Sum-rule bounds on the polarizability of BeS

BeS has a bond of 1.75 Å, with z pointing from Be to S. Ĥ is the Coulomb Hamiltonian of 8 electrons (12 more are frozen) in 8 orbitals: 5σ² 6σ² 2π⁴ of Hartree–Fock (RHF) in aug-cc-pVDZ, and the 4 virtual combinations spanning their coupled response to an electric field along z. Its rounded integrals define a finite-basis problem, not the continuum one. Energies are in Eh, with totals counted from E(RHF) = −412.130 Eh. The Fock levels are 5σ −0.861 (76% on S), 6σ −0.417 (83% on S), 2π −0.336 (79% on S), v₁ −0.045 (93% on Be), v₂ 0.108 and v₃ 0.392. Percentages are uncertified weights of orbitals on atoms and, below, of vectors in excitations i → a of the RHF determinant (only the largest are listed).

ψ is the lowest of 492 ¹A₁ states (in C₂v). An excited state n, at ω above it, has strength s = |⟨n|Z|ψ⟩|², where Z sums the electrons' coordinates. Bound α_zz = 2Σs/ω in atomic units, from the sums m_k = Σsωᵏ, which are expectation values in ψ, and a sharp floor under ω. Bounds are rounded outwards. Widths are taken from the printed bounds; other table entries, intermediate steps and diagnostics use unrounded values.

Z takes ψ into 491 excited ¹A₁ states, as 54% 2π → v₂, 32% 6σ → v₁ and 7.8% 6σ → v₃. The lowest (86% 6σ → v₁) has ω ≥ Δ = 0.137. Both ψ and Δ come from an untimed diagonalization, and are then verified. The sums are m₀ = 8.86007, m₁ = 2.71442, m₂ = 0.999449 and m₃ = 0.456365. Putting every ω at Δ gives Unsöld's α_zz ≤ 2m₀/Δ = 17.720/0.137 ≈ 130. The mean is a₁ = m₁/m₀ = 0.30637, so by convexity α_zz ≥ 17.720/0.30637 ≈ 57.8. With the variance b₁² = m₂/m₀ − a₁² ≈ 0.018944, the worst case is a 2×2 matrix with elements a₁, b₁ and a* that has one level at Δ. That needs a* = 0.137 + 0.018944/(0.30637 − 0.137) ≈ 0.249, so α_zz ≤ 17.720/(0.30637 − 0.018944/0.2489) ≈ 77.0. From m₃ the true element is a₂ ≈ 0.5883, and 17.720/(0.30637 − 0.018944/0.5883) ≈ 64.6 is a lower bound again. In general the sums through m_2k fix k Lanczos steps, and α_zz = 2m₀/(a₁ − b₁²/(a₂ − b₂²/…)). As the derivatives of 1/ω alternate in sign, this is too low when cut off after a_k (Gauss), and too high when closed by the a* that puts a pole at Δ (Radau):
k | a_k | b_k | a* | α_zz ≥ | ≤ | width/middle
1 | 0.3064 | 0.1376 | 0.2489 | 57.8 | 77.0 | 28%
2 | 0.5883 | 0.3723 | 0.5453 | 64.6 | 71.0 | 9.4%
3 | 1.118 | 0.6490 | 0.8730 | 66.7 | 69.5 | 4.1%
4 | 1.379 | 0.7111 | 1.135 | 67.8 | 69.1 | 1.9%
5 | 1.483 | 0.7199 | 1.629 | 68.61 | 69.01 | 0.58%
6 | 2.068 | 0.8498 | 1.781 | 68.89 | 69.00 | 0.16%
7 | 2.387 | 1.017 | 1.845 | 68.963 | 68.993 | 0.043%
8 | 2.850 | 1.256 | 1.707 | 68.979 | 68.991 | 0.017%

The 8 steps take 2 ms. At k = 2, Gauss puts the rounded strengths 7.600 at 0.250 and 1.260 at 0.644, and Radau 2.348 at 0.137, 6.299 at 0.348 and 0.213 at 0.955. The uncertified spectrum's main lines are 1.65 at 0.137 (86% 6σ → v₁), 5.86 at 0.292 (89% 2π → v₂) and 0.550 at 0.557 (77% 6σ → v₃). Radau's pole at Δ gives 48% of its bound, and the real level 35% of α_zz. The upper side has 31% of the unrounded slack. The oscillator strengths sum to 2m₁ = 5.43, against 8 active electrons.

For comparison, coupled Hartree–Fock with all electrons and all of aug-cc-pVDZ gives α_zz = 54.0 (uncertified). At a frequency ν < 0.137, 2/ω becomes 1/(ω − ν) + 1/(ω + ν). At k = 8, the ν² coefficient of α_zz lies in [1755.9, 1762.3], and α_zz(ν) in:
ν | k = 1 | k = 2 | k = 8
0.041 | [58.8, 82.3] | [66.3, 74.9] | [72.154, 72.180]
0.082 | [62.3, 106.8] | [71.9, 92.3] | [85.73, 85.90]
0.12 | [68.3, 248.9] | [82.8, 188.9] | [152.4, 156.2]

Changing Be–S from 1.75 Å, with new orbitals:
Be–S | Δ | m₀ | a₁ | b₁ | α_zz at k = 1 | at k = 8
1.50 Å | 0.158 | 7.467 | 0.3388 | 0.121 | [44.0, 53.9] | [49.6988, 49.7031]
2.00 Å | 0.125 | 10.55 | 0.2848 | 0.167 | [74.0, 110.2] | [101.869, 101.902]

So α_zz rises at each step from 1.50 Å to 2.00 Å.